Quantum Max Cut on a graph with 6 vertices and 9 edges, with weights

On 6 qubits, hᵢⱼ = (1 − SWAPᵢⱼ)/2 projects on a singlet. Bound the top eigenvalue λ of Σ w hᵢⱼ over the 9 edges:
w = 3 on 3–4, 4–5
w = 2 on 3–5
w = 1 on 1–2, 1–6, 2–3, 2–5, 3–6, 5–6

Bounds are rounded outwards (lower ones down, upper ones up). Percentages come from the printed bounds, and the share of λ that the matching achieves is rounded down.

Any state's score bounds λ from below. A maximum cut, {1,3,5} | {2,4,6}, misses 3–5, and scores 12/2 as a product state. Singlets on the matching 1–2, 3–4, 5–6 leave 1/4 on the other edges, and score 5 + 9/4 = 7.25.

From above, a star of d edges has Σh ≤ (d+1)/2, so the positive parts of 2⟨h⟩ − 1 form a fractional matching. Its dual, yᵢ + yⱼ ≥ w with y = 2 on {4} and 1 on {1,3,5} (0 elsewhere), gives λ ≤ (14 + 5)/2 = 9.5.

Squares of Hermitian operators are nonnegative, and expand by h² = h and {hᵢⱼ, hᵢₖ} = (hᵢⱼ + hᵢₖ − hⱼₖ)/2. Images are under the 4 symmetries generated by (3 5) and (2 6).
  (3 − 2(h₁₂ + h₁₆))² = 9 − 6(h₁₂ + h₁₆) − 2h₂₆, weight 38
  (9 − 4(h₂₃ + h₃₆) − 5h₃₄ − 6h₃₅)² = 81 − 26(h₂₃ + h₃₆) − 30h₃₄ − 33h₃₅ − 10(h₂₄ + h₄₆) − 12(h₂₅ + h₅₆) − 8h₂₆ − 15h₄₅, weight 6, 2 images
  (3 − 2(h₃₄ + h₃₅ + h₄₅))² = 9 − 6(h₃₄ + h₃₅ + h₄₅), weight 69
The weighted sum is ≥ 0, with constant 38×9 + 2×6×81 + 69×9 = 1935. Dropping non-edges, each coefficient of −h should reach 228w:
  1–2, 1–6: 38×6 = 228
  2–3, 2–5, 3–6, 5–6: 6×26 + 6×12 = 228
  3–4, 4–5: 6×30 + 6×15 + 69×6 = 684
  3–5: 2×6×33 + 69×6 = 810
So λ ≤ 1935/228 < 8.4869.

Diagonalization certifies 8.37228 ≤ λ ≤ 8.37229. Measured from the lower end, the stars are 13% off and these squares 1.4%. At level k of a hierarchy, a semidefinite program finds the best sum of squares of degree-k polynomials in Paulis or swaps:
  Pauli level 1 (8 moments): λ ≤ 11.0001, 31% off
  swap level 1 (25 moments): λ ≤ 8.37229, <0.001% off
  Pauli level 2 (25 moments): λ ≤ 8.37229, <0.001% off
  swap level 2 (31 moments): λ ≤ 8.37229, <0.001% off

Total spin 3 scores 0. For each lower total spin S, the top eigenvalue, and its bound from swap level 1 with ⟨hS²⟩ = S(S+1)⟨h⟩ imposed:
  S = 2, irrep [5,1], dimension 6 − 1 = 5: x/2 ≈ 5.021, where x³ − 16x² + 67x − 72 = 0; bound 5.022
  S = 1, irrep [4,2], dimension 15 − 6 = 9: x/2 ≈ 7.292, where x⁴ − 38x³ + 507x² − 2762x + 5080 = 0; bound 7.298
  S = 0, irrep [3,3], dimension 20 − 15 = 5: x/2 ≈ 8.372, where x² − 22x + 88 = 0; bound 8.373
Only S = 0 has a bound reaching λ.

By the printed squares alone, the matching achieves 7.25/8.4869 ≥ 85.4% of λ.